Weighted clusters for the spin-1/2 XXZ model on the Cairo pentagonal lattice with the diagonals of its pentagons, J = (1, 1, 1, 1, 1), Δ = 0.5

Spins 1/2 sit on the infinite Cairo pentagonal lattice with the diagonals of its pentagons. Its 2D cell has six sites (A1, A2, B1 to B4), and B3(0,1) is B3 shifted by (0,1) cells. Each cell's 30 bonds form five symmetry classes:
class 1, J₁ = 1: A1–B1, A1–B2, A1–B3(0,1), A1–B4(1,0), A2–B1(−1,0), A2–B2, A2–B3, A2–B4(0,−1) (making a connected net)
class 2, J₂ = 1: B1–B3, B2–B4 (making dimers)
class 3, J₃ = 1: A1–A2, A1–A2(1,0), A1–A2(0,1), A1–A2(1,1) (diagonals, making a connected net)
class 4, J₄ = 1: B1–B2, B1–B2(1,0), B1–B4(1,0), B1–B4(1,−1), B2–B3, B2–B3(0,1), B3–B4(0,−1), B3–B4(1,−1) (diagonals, making a connected net)
class 5, J₅ = 1: A1–B1(0,1), A1–B2(1,0), A1–B3, A1–B4, A2–B1, A2–B2(0,−1), A2–B3(−1,0), A2–B4 (diagonals, making a connected net)
H = Σ J (SˣᵢSˣⱼ + SʸᵢSʸⱼ + Δ SᶻᵢSᶻⱼ) counts each bond once, with Δ = 0.5 and ħ = 1. Bound the ground-state energy per site, e.

Bounds are rounded outwards (lower ones down, upper ones up). Gaps and percentages come from the printed numbers.

Let t₁, t₂, t₃, t₄, t₅ be the means of ⟨SˣSˣ + SʸSʸ⟩ over each class and z₁, z₂, z₃, z₄, z₅ those of ⟨SᶻSᶻ⟩ over each class. Then e = (4/3)t₁ + (1/3)t₂ + (2/3)t₃ + (4/3)t₄ + (4/3)t₅ + (2/3)z₁ + (1/6)z₂ + (1/3)z₃ + (2/3)z₄ + (2/3)z₅. One bond splits by its total Sᶻ, with levels −0.625, 0.375, 0.125. Term by term, e ≥ −5 × 0.625 = −3.1250.

Any state bounds e from above. These repeat a unit along the given cell vectors, perhaps with commuting or disjoint gates on top, so that interval arithmetic can evaluate them on the infinite lattice.
optimized unit | repeated by | e ≤
24 unentangled spins | (1,0) (0,4) | −0.4396
18 spins with 90 commuting gates exp(−iθSᶻSᶻ), one a bond, in local axes | (1,0) (0,3) | −0.5239
one 12-site cluster | (1,1) (1,−1) | −0.5010
one 16-site and one 8-site cluster joined by six 4-site gates | (2,0) (0,2) | −0.5267

For Anderson's cluster bound, spread one cell's total couplings, 8 for t₁, 2 for t₂, 4 for t₃, 8 for t₄, 8 for t₅, 4 for z₁, 1 for z₂, 2 for z₃, 4 for z₄ and 4 for z₅, over the matching terms in a cluster, to make an operator W. Averaged over its symmetry copies, ⟨W⟩ = 6e in the ground state, so e ≥ λ/6 for its lowest eigenvalue λ. The weights can be tuned, and other terms added with weights that cancel over equivalent places, since neither changes that average. These are five of 38 clusters tried with tuned weights, each the best trade-off of bound and simplicity in its size range, except IV, picked as a weaker contrast:
I, B1 with six of its nine neighbours: B1, A1, A2(1,0), B2(1,0), B4(1,0), A2, A1(0,−1)
II, a tetrahedron with five of its 15 neighbours: A1, B1, B2, B3, A2, A2(1,0), B4(1,0), B2(1,0), A1(0,−1)
III, B1 with its nine neighbours and two further sites: B1, B3, A1, A2(1,0), A2, A1(0,−1), B2, B4(1,−1), B2(1,0), B4(1,0), A1(1,0), A2(1,1)
IV, a class-2 bond with its ten neighbours: B1, B3, B2, B4(1,−1), A1, A2, A1(0,−1), A2(1,0), B2(1,0), B2(0,−1), B4(1,0), B4(0,−1)
V, B1 with its nine neighbours and four further sites: B1, B3, A1, A2(1,0), A2, A1(0,−1), B2, B4(1,−1), B2(1,0), B4(1,0), B2(0,−1), B4(0,−1), A1(1,0), A2(1,1)

The table has certified lower bounds on e, with the number of free weights in brackets. The gap is from a row's best bound to the best trial state's energy, relative to that energy's magnitude, 0.5267.
cluster | sites | bonds by class | equal weights | tuned weights | added pair terms | added four-site terms | gap | seconds
I | 7 | 4+1+4+2+4 | −0.9380 | −0.7855 (8) | none free | −0.7851 (9) | 49% | 0.2
II | 9 | 8+2+4+4+6 | −0.8208 | −0.7064 (38) | −0.7057 (48) | not run | 34% | 0.7
III | 12 | 12+2+7+6+8 | −0.7792 | −0.6567 (30) | −0.6537 (38) | not run | 24% | 4
IV | 12 | 12+3+4+8+8 | −0.7716 | −0.6647 (12) | none free | not run | 26% | 2
V | 14 | 14+3+7+8+10 | −0.7547 | −0.6455 (38) | −0.6434 (56) | not run | 22% | 26
On V, tuned weights close 48% of the gap from −0.7547 and added pair terms 0.92%.

Number the sites of I from 1 to 7. Each row's terms share its weight evenly.
for | terms | equal weight | mean in a ground state of that W | tuned weight
t₁ | 1–2, 1–3 | 4 | 0.174 | 6
t₁ | 2–5, 3–4 | 4 | −0.251 | 2
t₂ | 4–5 | 2 | 0.194 | 2
t₃ | 2–3 | 1 | 0.125 | 1.4
t₃ | 2–6, 3–7 | 2 | −0.348 | 0.8
t₃ | 6–7 | 1 | 0.127 | 1.8
t₄ | 1–4, 1–5 | 8 | −0.305 | 8
t₅ | 1–6, 1–7 | 4 | −0.207 | 6
t₅ | 2–4, 3–5 | 4 | −0.251 | 2
z₁ | 1–2, 1–3 | 2 | 0.049 | 3.6
z₁ | 2–5, 3–4 | 2 | −0.095 | 0.4
z₂ | 4–5 | 1 | 0.056 | 1
z₃ | 2–3 | 0.5 | 0.023 | −0.2
z₃ | 2–6, 3–7 | 1 | −0.146 | 2.4
z₃ | 6–7 | 0.5 | 0.021 | −0.2
z₄ | 1–4, 1–5 | 4 | −0.124 | 4
z₅ | 1–6, 1–7 | 2 | −0.068 | 3.6
z₅ | 2–4, 3–5 | 2 | −0.095 | 0.4
Equal weights let t₁ be −0.251 on 2–5 but 0.174 on the equivalent 1–2. Tuning gives these two terms the weights 1.0 and 3.0, and both means become −0.003 in a mixture of the tuned W's lowest states. For total Sᶻ = 1/2, 3/2, 5/2, 7/2, W's lowest levels are −4.7141, −4.7066, −4.0136, 3.7500. With these rounded weights, interval Cholesky factorization proves W ≥ −4.7142, so e ≥ −0.7857. The table's −0.7855 comes from a separate certificate, with the weights tuned to seven decimals.

The best lower bound is the table's entry for V with added pair terms, whose certificate isn't printed. So −0.6434 ≤ e ≤ −0.5267, which is 0.0871 to 0.2038 below the unentangled state's −0.4396.
uncertified mean | optimum of cluster V | best trial state | difference × coefficient in e
t₁ | −0.0053 | −0.0159 | −0.0141
t₂ | 0.0795 | 0.1893 | 0.0366
t₃ | −0.2215 | −0.2328 | −0.0075
t₄ | −0.2186 | −0.2440 | −0.0339
t₅ | −0.0900 | −0.0226 | 0.0899
z₁ | −0.0054 | −0.0104 | −0.0033
z₂ | 0.0190 | 0.0186 | −0.0001
z₃ | −0.0816 | −0.0335 | 0.0160
z₄ | −0.0717 | −0.0510 | 0.0138
z₅ | −0.0425 | −0.0136 | 0.0193
The last column adds up to 0.1167, which is cluster V's gap.

Retuning cluster III, without added terms, at other values of Δ gives these bounds, beside some of its uncertified means:
Δ | e ≥ | z₁ | z₂ | z₃ | z₄ | z₅
−0.1 | −0.5453 | −0.004 | 0.02 | −0.06 | −0.06 | −0.02
0.1 | −0.5782 | −0.01 | 0.02 | −0.07 | −0.06 | −0.03
0.3 | −0.6154 | −0.01 | 0.02 | −0.07 | −0.07 | −0.04
0.7 | −0.7017 | −0.01 | 0.02 | −0.08 | −0.08 | −0.05
0.9 | −0.7502 | −0.005 | 0.03 | −0.09 | −0.09 | −0.05
1.3 | −0.8566 | −0.004 | 0.05 | −0.11 | −0.11 | −0.05
Used as a trial state at another Δ, the original ground state has energy e + ((4/3)z₁ + (1/3)z₂ + (2/3)z₃ + (4/3)z₄ + (4/3)z₅)(Δ − 0.5), which can't be below that row's bound. Since e ≤ −0.5267, Δ = 1.3 gives (4/3)z₁ + (1/3)z₂ + (2/3)z₃ + (4/3)z₄ + (4/3)z₅ ≥ (−0.8566 + 0.5267)/0.8 ≥ −0.413 and Δ = −0.1 gives (4/3)z₁ + (1/3)z₂ + (2/3)z₃ + (4/3)z₄ + (4/3)z₅ ≤ (−0.5453 + 0.5267)/(−0.6) ≤ 0.031.